Consistent marginals for the spin-1 Ising chain with a field along z and off-diagonal exchange

Each site n ∈ ℤ has a spin Sₙ of length 1 (ħ = 1), and

H = Σₙ [SˣₙSˣₙ₊₁ − 1.5 Sᶻₙ + SᶻₙSˣₙ₊₁ + SˣₙSᶻₙ₊₁].

Bound the ground-state energy per site, e, by requiring a cluster's density matrix to look translation invariant.

Gaps and percentages come from the printed, rounded numbers, unless stated otherwise.

On S₁S₂S₃, sharing each term equally among its copies gives

K = (1/2) (Sˣ₁Sˣ₂ + Sˣ₂Sˣ₃ + Sᶻ₁Sˣ₂ + Sˣ₁Sᶻ₂ + Sᶻ₂Sˣ₃ + Sˣ₂Sᶻ₃) − (1/2) (Sᶻ₁ + Sᶻ₂ + Sᶻ₃),

whose translates add up to H. The lowest of the 27 levels of K is −2.3235. So e ≥ −2.324 (bounds are verified and rounded outwards). Averaged over translations, the true state has the same reduced density matrix (marginal) on S₁S₂ and S₂S₃, and minimizing ⟨K⟩ under that condition raises the bound to −2.202. To see what matters, each row below requires one more operator to have the same mean on all its copies in the cluster. Each was picked for its gain and simplicity, from up to 13 tried at that step.

operator | copies' means in the previous optimal density matrix | e ≥ | part of the full gain so far | lost if only this row is dropped (from unrounded values)
Sᶻₙ | 0.91, 0.24, 0.91 | −2.216 | 89% | 24%
Sˣₙ | −0.41, −0.29, −0.41 | −2.208 | 95% | 9%
Sᶻₙ(Sᶻₙ₊₁)² | 0.554, 0.582 | −2.205 | 98% | 2%
(Sˣₙ)² | 0.732, 0.706, 0.737 | −2.203 | 99% | 2%

The multipliers of these conditions add terms that cancel between translates. Rounded, they give the certificate

K′ = 0.5 Sˣ₁Sˣ₂ + 0.5 Sˣ₂Sˣ₃ − 0.1 Sᶻ₁ − 1.2 Sᶻ₂ − 0.2 Sᶻ₃ + 0.5 (Sᶻ₁Sˣ₂ + Sˣ₁Sᶻ₂) + 0.5 (Sᶻ₂Sˣ₃ + Sˣ₂Sᶻ₃) + 0.15 Sˣ₂ − 0.15 Sˣ₃ − 0.2 Sᶻ₁(Sᶻ₂)² + 0.2 Sᶻ₂(Sᶻ₃)² + 0.05 (Sˣ₁)² − 0.15 (Sˣ₂)² + 0.1 (Sˣ₃)².

The lowest of the 27 levels of K′ is −2.2035. So e ≥ −2.204. The last row's −2.203 uses the multipliers before rounding, and the full −2.202 uses all the conditions, in separate certificates.

Matrix-product states of bond dimension χ give e ≤ −2.129 (χ = 2) and −2.137 (χ = 4 to 32). The best product state found has −2.0502, so the correlation energy is about 0.0868. The table's three lower bounds impose no condition, equal means for the terms of H, and equal marginals. The gap from the third to −2.137 is given relative to the correlation energy.

cluster | states | no condition | terms of H | marginals | gap | time
S₁S₂ | 9 | −2.324 | −2.324 | −2.324 | 215% | 0.02 s
S₁S₂S₃ | 27 | −2.324 | −2.216 | −2.202 | 75% | 0.03 s
S₁…S₄ | 81 | −2.214 | −2.175 | −2.170 | 38% | 0.2 s

Hence −2.170 ≤ e ≤ −2.137. The lower bound comes from the marginals on S₁…S₄, by a separate certificate that is not printed. On S₁…S₄, operators outside H close 13% of the gap left at −2.175.

uncertified mean | optimum on 3 spins | on 4 | trial state
SˣₙSˣₙ₊₁ | −0.223 | −0.205 | −0.143
Sᶻₙ | 0.712 | 0.720 | 0.757
SᶻₙSˣₙ₊₁ + SˣₙSᶻₙ₊₁ | −0.909 | −0.885 | −0.859
Sˣₙ | −0.346 | −0.347 | −0.358
Sᶻₙ(Sᶻₙ₊₁)² | 0.564 | 0.569 | 0.614
(Sˣₙ)² | 0.719 | 0.713 | 0.692

The optimum has entropy under 0.01 bits on S₁S₂S₃ but 0.70 on S₁S₂, a drop that no translation-invariant state can have. On S₁…S₄ the drop is 0.69 bits.

With coefficient g on O = SᶻₙSˣₙ₊₁ + SˣₙSᶻₙ₊₁, equal marginals within S₁…S₄ and freshly optimized trial states with χ ≤ 16 give:

g | e ≥ | e ≤ | product state | gap | ⟨O⟩ at the optimum | in the trial state
0.25 | −1.668 | −1.650 | −1.602 | 38% | −0.340 | −0.330
0.5 | −1.788 | −1.766 | −1.709 | 39% | −0.602 | −0.584
1 | −2.170 | −2.137 | −2.0502 | 38% | −0.885 | −0.859
1.5 | −2.646 | −2.599 | −2.473 | 37% | −1.001 | −0.973
2 | −3.161 | −3.100 | −2.928 | 35% | −1.056 | −1.026